Sharing the kinetic energy among the terms of a Coulomb, logarithmic and linear potential for strangeonium

In the continuum in three dimensions, H = −2∇² + V(r), in GeV and GeV⁻¹, for two quarks of mass 0.5, with V(r) = −0.25/r + 0.2 ln r + 0.1r. Bound the lowest level E for ℓ = 0, ℓ = 1 and ℓ = 3 by splitting H into three one-term problems. Errors, in brackets, are relative to the kinetic energy.

Bounds are rounded outwards (lower ones down, upper ones up), and the scaled levels ε are rounded down. Errors come from the printed numbers.

Give each term a share x of T = −2∇². The lowest level of a sum is at least the sum of the lowest levels, which by scaling are 0.03125ε/x for −0.25/r, 0.2[ε − ½ ln(0.1/x)] for 0.2 ln r and 2·0.05^(2/3) x^(1/3) ε for 0.1r. Each ε is the level for coefficients of unit size. It depends on λ, where the centrifugal term is (λ² − ¼)/r². For −1/r, ε = −1/(1 + 2λ)². Validated node counts bound ε from below in the other cases. The best shares make ⟨T⟩ equal in the pieces' own ground states. Next, λ²/r² can have its own shares y, so that a piece's kinetic part is proportional to x(−d²/dr² − 1/(4r²)) + yλ²/r², and its own λ is λ√(y/x). The best y make the pieces agree on ⟨1/r²⟩ too. Moments are uncertified, as is a piece's slack, which is its energy in the true state minus its lowest level. Errors are measured from the middle of the true level's interval.

For ℓ = 0, λ = 0.5, and the true level has 0.791777 < E < 0.791778, ⟨T⟩ ≈ 0.321 and ⟨1/r²⟩ ≈ 0.252. With ε = −0.25, 1.04433 and 2.3381, equal shares give −0.0234 + 0.3293 + 0.4400, or E ≥ 0.745 (15%), and ⟨T⟩ ≈ 0.0703, 0.300 and 0.440. Shares 0.156, 0.311 and 0.533 give −0.05008 + 0.32233 + 0.51458, or E ≥ 0.7868 (1.6%), with ⟨T⟩ ≈ 0.321, 0.322 and 0.322, and ⟨1/r²⟩ ≈ 0.321, 0.261 and 0.232. With both kinds of share:
term | x | y | own λ | ε | level | ⟨1/r²⟩ | share of slack
−0.25/r | 0.1 | 0.232 | 0.76158 | −0.157077 | −0.04909 | 0.255 | 58%
0.2 ln r | 0.3 | 0.327 | 0.52202 | 1.06207 | 0.32228 | 0.255 | 13%
0.1r | 0.6 | 0.441 | 0.42866 | 2.25718 | 0.51677 | 0.255 | 29%
This sums to E ≥ 0.7899 (0.58%), so y removes 62% of the error. The radial function exp(−½(r/b)²) has ⟨H⟩ ≈ 3/b² − 0.282095/b + 0.003649 + 0.2 ln b + 0.112838b. At b = 3.07 that is 0.31831 − 0.09189 + 0.22798 + 0.34641, so E ≤ 0.8009 (2.8%). The radial function exp(−½(r/b)^1.5) has ⟨H⟩ ≈ 1.692647/b² − 0.223245/b + 0.0563712 + 0.2 ln b + 0.1504575b. At b = 2.3 that is 0.319971 − 0.097063 + 0.222953 + 0.346052, so E ≤ 0.79192 (0.044%).

For ℓ = 1, λ = 1.5, and the true level has 1.1965435 < E < 1.1965436, ⟨T⟩ ≈ 0.394 and ⟨1/r²⟩ ≈ 0.0569. With ε = −0.0625, 1.64114 and 3.36125, equal shares give −0.0059 + 0.4486 + 0.6326, or E ≥ 1.075 (31%), and ⟨T⟩ ≈ 0.0176, 0.300 and 0.633. Shares 0.0703, 0.253 and 0.6767 give −0.02778 + 0.42105 + 0.80102, or E ≥ 1.1942 (0.59%), with ⟨T⟩ ≈ 0.395, 0.395 and 0.395, and ⟨1/r²⟩ ≈ 0.0659, 0.0594 and 0.0553. With both kinds of share:
term | x | y | own λ | ε | level | ⟨1/r²⟩
−0.25/r | 0.034 | 0.0878 | 2.4105 | −0.0295134 | −0.0271263 | 0.0569
0.2 ln r | 0.22 | 0.273 | 1.6709 | 1.71533 | 0.4219117 | 0.0569
0.1r | 0.746 | 0.6392 | 1.3885 | 3.25533 | 0.8014036 | 0.0569
This sums to E ≥ 1.19618 (0.092%), so y removes 84% of the error. The radial function r exp(−½(r/b)^1.6) has ⟨H⟩ ≈ 2.922142/b² − 0.1476157/b + 0.121373 + 0.2 ln b + 0.19645907b. At b = 2.72 that is 0.3949695 − 0.0542705 + 0.3214994 + 0.5343687, so E ≤ 1.196568 (0.0062%).

For ℓ = 3, λ = 3.5, and the true level has 1.7678399 < E < 1.7678400, ⟨T⟩ ≈ 0.537 and ⟨1/r²⟩ ≈ 0.0177. With ε = −0.015625, 2.28414 and 5.05092, equal shares give −0.0015 + 0.5772 + 0.9506, or E ≥ 1.526 (45%), and ⟨T⟩ ≈ 0.00439, 0.300 and 0.951. Shares 0.0301, 0.186 and 0.7839 give −0.01622 + 0.51889 + 1.26416, or E ≥ 1.7668 (0.19%), with ⟨T⟩ ≈ 0.539, 0.538 and 0.538, and ⟨1/r²⟩ ≈ 0.0192, 0.0182 and 0.0176. With both kinds of share:
term | x | y | own λ | ε | level | ⟨1/r²⟩
−0.25/r | 0.012 | 0.0339 | 5.8827 | −0.00613664 | −0.0159808 | 0.0177
0.2 ln r | 0.14 | 0.197 | 4.1518 | 2.42798 | 0.5192432 | 0.0177
0.1r | 0.848 | 0.7691 | 3.3332 | 4.92164 | 1.2644989 | 0.0177
This sums to E ≥ 1.767761 (0.015%), so y removes 92% of the error. The radial function r³ exp(−½(r/b)^1.7) has ⟨H⟩ ≈ 5.6246845/b² − 0.103123/b + 0.18461048 + 0.2 ln b + 0.2605524b. At b = 3.24 that is 0.5358067 − 0.0318281 + 0.4197251 + 0.8441898, so E ≤ 1.767894 (0.010%).